10 repelling beads joined by 18 springs

Classical beads a to j move in three dimensions. Each of the springs ab, ac, ad, aj, bc, bh, bi, cd, de, df, ef, eg, ej, fg, gh, gi, hi, hj has the energy r²/2, and each of the 45 pairs of beads adds 1/r², r being their distance. Springs can cross. Enclose the lowest energy E₀.

Bounds are rounded outwards (lower ones down, upper ones up), the best c down, and energies in other dimensions up. Gaps come from the printed bounds.

For any w > 0, 1/r² ≥ m(w) − wr²/2 with m = √(2w), and equality at w = 2/r⁴. Giving each pair a weight w leaves Σ m(w) plus a quadratic form in the positions, with the matrix Ω = L − L(w), where L is the springs' graph Laplacian and L(w) that of the weights. So Ω ⪰ 0 proves E₀ ≥ Σ m(w).

Equal weights. The degrees are 4, 4, 3, 4, 4, 3, 4, 4, 3, 3, and det(λ − L) = λ(λ − 5)³(λ² − 6λ + 7)²(λ² − 9λ + 16). Its lowest nonzero root, 1.5858, must cover the eigenvalue 10w of L(w), so w = 0.1585 (rounded down) and E₀ ≥ 25.33.

Paths. There are 18, 21, 6 pairs at graph distances D = 1, 2, 3. Try w = c/D⁴. By Cauchy–Schwarz a pair's r² is at most D times the sum of r² along a shortest path, so it loads each spring there by c/D³, shared equally among such paths. The loads, divided by c, are
aj ej hj: 1 + 3/8 + (2/3)/27 = 1.3997
ab ad bc bh bi cd de df eg fg gh gi: 1 + (5/2)/8 + (4/3)/27 = 1.3619
ac ef hi: 1 + 1/8 = 1.125
Loads up to 1 keep Ω ⪰ 0, so c ≈ 0.7144. The unrounded c gives m ≈ 1.1954, 0.2988, 0.1328 and E₀ ≥ 28.58. Testing Ω directly allows c = 0.796, for 30.17.

Free weights. E is convex in the Gram matrix of the beads, so its minimum in 9 dimensions is easy to find, and its unrounded distances give the best w, here rounded down.
pairs | D | r | w | m
ab ad bh de eg gh | 1 | 1.345 | 0.611 | 1.1054411
ac ef hi | 1 | 1.174 | 1.05 | 1.4491377
aj ej hj | 1 | 1.360 | 0.585 | 1.0816654
bc bi cd df fg gi | 1 | 1.357 | 0.59 | 1.0862780
ae ah eh | 2 | 1.884 | 0.158 | 0.5621388
af ai ce ch ei fh | 2 | 2.441 | 0.0563 | 0.3355592
bd bg dg | 2 | 2.006 | 0.123 | 0.4959839
bj dj gj | 2 | 1.937 | 0.142 | 0.5329165
cf ci fi | 2 | 2.431 | 0.0572 | 0.3382307
cj fj ij | 2 | 2.399 | 0.0603 | 0.3472751
ag be dh | 3 | 2.364 | 0.064 | 0.3577709
bf cg di | 3 | 2.592 | 0.0443 | 0.2976575
Ω has the diagonal 0.65, 1.102, 0.438, 1.102, 0.65, 0.438, 1.102, 0.65, 0.438, 0.638, and exact elimination finds only the positive pivots 0.650, 0.869, 0.268, 0.172, 0.484, 0.06, 0.01, 0.07, 0.003. So E₀ ≥ 31.551. Weights of 14 digits (<0.01 s) give 31.573408, and with the best of 150 descents in 3D,
31.573408 ≤ E₀ ≤ 31.573409.

Relative to the upper bound, the gap is 20% with equal weights, 9.5% with paths, 4.4% with the best c and under 0.0001% with free weights. The relaxed optimum spans 3 dimensions (numerically), with Σx² = 6.74, 6.74, 3.84 along its principal axes. The best energies found in 1D (59.6432) and in 2D (34.5099) obey the same bound.